Quantum free energy of scalar vibrations on the bilayer trellis lattice with two types of bond at T = 1/2

The infinite bilayer trellis lattice has sites A, B, C and D in each cell (r₁,r₂). With a bare letter meaning cell 0, the bonds of type 1 are the translates of A–A(1,0), A–B, A–C, A–C(−1,0), B–B(1,0), B–D, B–D(−1,0), C–C(1,0), C–D and D–D(1,0); those of type 2 are the translates of A–C(0,−1) and B–D(0,−1). Each site has one displacement u, with mass 2 on A and 1 on B, C, D. Bonds have energy ½κ(u − u′)², with κ = 3 on type 1 and 1 on type 2. With ħ and Boltzmann's constant 1, bound W, the excess of the quantum over the classical free energy per mode.

Bounds are rounded outwards (lower ones down, upper ones up), and the gaps between them come from the printed numbers.

W is the mean of g = T ln(sinh y/y), y = √x, over the eigenvalues x = ω² of D, the matrix of force constants with each row divided by the mass of its site. As a sum of T ln(1 + x/ν²) over Matsubara frequencies ν, g(x) has derivatives of alternating sign. The absolute entries of D map the site weights (1, 6, 3, 6) to (61/2, 177, 91, 183), at most 61/2 times as much, so x ≤ 61/2.

Site A has two springs of 3 to mass 2, three springs of 3 to mass 1 and one spring of 1 to mass 1, so Dᵢᵢ = 8 and (D²)ᵢᵢ = 8² + 2×9/4 + 3×9/2 + 1/2 = 165/2.
Site B has one spring of 3 to mass 2, four springs of 3 to mass 1 and one spring of 1 to mass 1, so Dᵢᵢ = 16 and (D²)ᵢᵢ = 16² + 9/2 + 4×9 + 1 = 595/2.
Site C has two springs of 3 to mass 2, three springs of 3 to mass 1 and one spring of 1 to mass 2, so Dᵢᵢ = 16 and (D²)ᵢᵢ = 16² + 2×9/2 + 3×9 + 1/2 = 585/2.
Site D has five springs of 3 to mass 1 and one spring of 1 to mass 1, so Dᵢᵢ = 16 and (D²)ᵢᵢ = 16² + 5×9 + 1 = 302.

For k = 0, 1, …, the moments mₖ = ⟨xᵏ⟩ begin 1, 14, 1949/8, 37501/8, 3062555/32, 65025073/32, 2839829803/64, 63348183479/64. The means of (61/2 − x)xᵏ begin 33/2, 1467/8, 43887/16, 1512567/32, 56765709/64, 563349825/32.

A Gauss, Radau or Lobatto rule replaces the spectrum by a few weighted nodes with the same moments up to order K, fixing none, one or both ends of x's range as nodes. The others are the roots of a polynomial that is orthogonal under the weight which vanishes at those ends. The rule integrates a Hermite interpolant of g, whose remainder has one sign, so rules with a node at 0 give lower bounds and the others upper bounds.
K = 1: Lobatto gives (33/61) g(0) + (28/61) g(61/2), so W ≥ 0.716.
   Gauss gives g(14), so W ≤ 0.865.
K = 2: Radau gives (381/1949) g(0) + 0.8045 g(1949/112), so W ≥ 0.824.
   Radau gives (726/853) g(489/44) + (127/853) g(61/2) ≈ 0.6108 + 0.2323, so W ≤ 0.844.
K = 3: Lobatto gives 0.1390 g(0) + 0.78879 g(14.958) + 0.07217 g(61/2) ≈ 0 + 0.7183 + 0.1126, so W ≥ 0.8309.
   Gauss, from the roots of 1016x² − 27240x + 133837, gives 0.4571 g(6.479) + 0.54291 g(20.332) ≈ 0.2084 + 0.6270, so W ≤ 0.8354.
K = 4: Radau, from the roots of 535348x² − 16882788x + 114539897, gives 0.07513 g(0) + 0.5119757 g(9.879306) + 0.4128975 g(21.65679) ≈ 0 + 0.3335277 + 0.5001816, so W ≥ 0.83370.
   Radau, from the roots of 165434x² − 3938577x + 16270390, gives 0.36696 g(5.3197) + 0.60438 g(18.488) + 0.02866 g(61/2) ≈ 0.14084 + 0.64907 + 0.04472, so W ≤ 0.83463.

Gaps are relative to the last row's midpoint, W ≈ 0.834, and K = 9 is skipped.
K | W ≥ | W ≤ | gap/W
5 | 0.83396 | 0.83422 | 0.031%
6 | 0.834101 | 0.834167 | 0.0079%
7 | 0.834118 | 0.834137 | 0.0023%
8 | 0.8341286 | 0.8341332 | 0.00055%
10 | 0.83413047 | 0.83413082 | 4.2×10⁻⁵%
These rules and 20 exact moments took 0.1 s. The Wigner–Kirkwood series begins 7/6 − 1949/2880 + 37501/45360 − 612511/483840 ≈ 0.05074, with growing terms from the second on. Over a range of T, K = 8 gives:
T | W ≥ | W ≤
2 | 0.281830 | 0.281831
1 | 0.517606 | 0.517607
1/2 | 0.834128 | 0.834134
1/4 | 1.14281 | 1.14307
1/8 | 1.3806 | 1.3822

Doubling the mass of every A changes the moments to 1, 13, 7273/32, 141527/32, 46499347/512, …, and K = 10 then gives 0.77505909 ≤ W′ ≤ 0.77505949. The reduced isotopic partition-function ratio r per A has ln r = 4(W − W′)/T, so 0.4725678 ≤ ln r ≤ 0.4725739, where Bigeleisen and Mayer's first-order formula gives 0.667.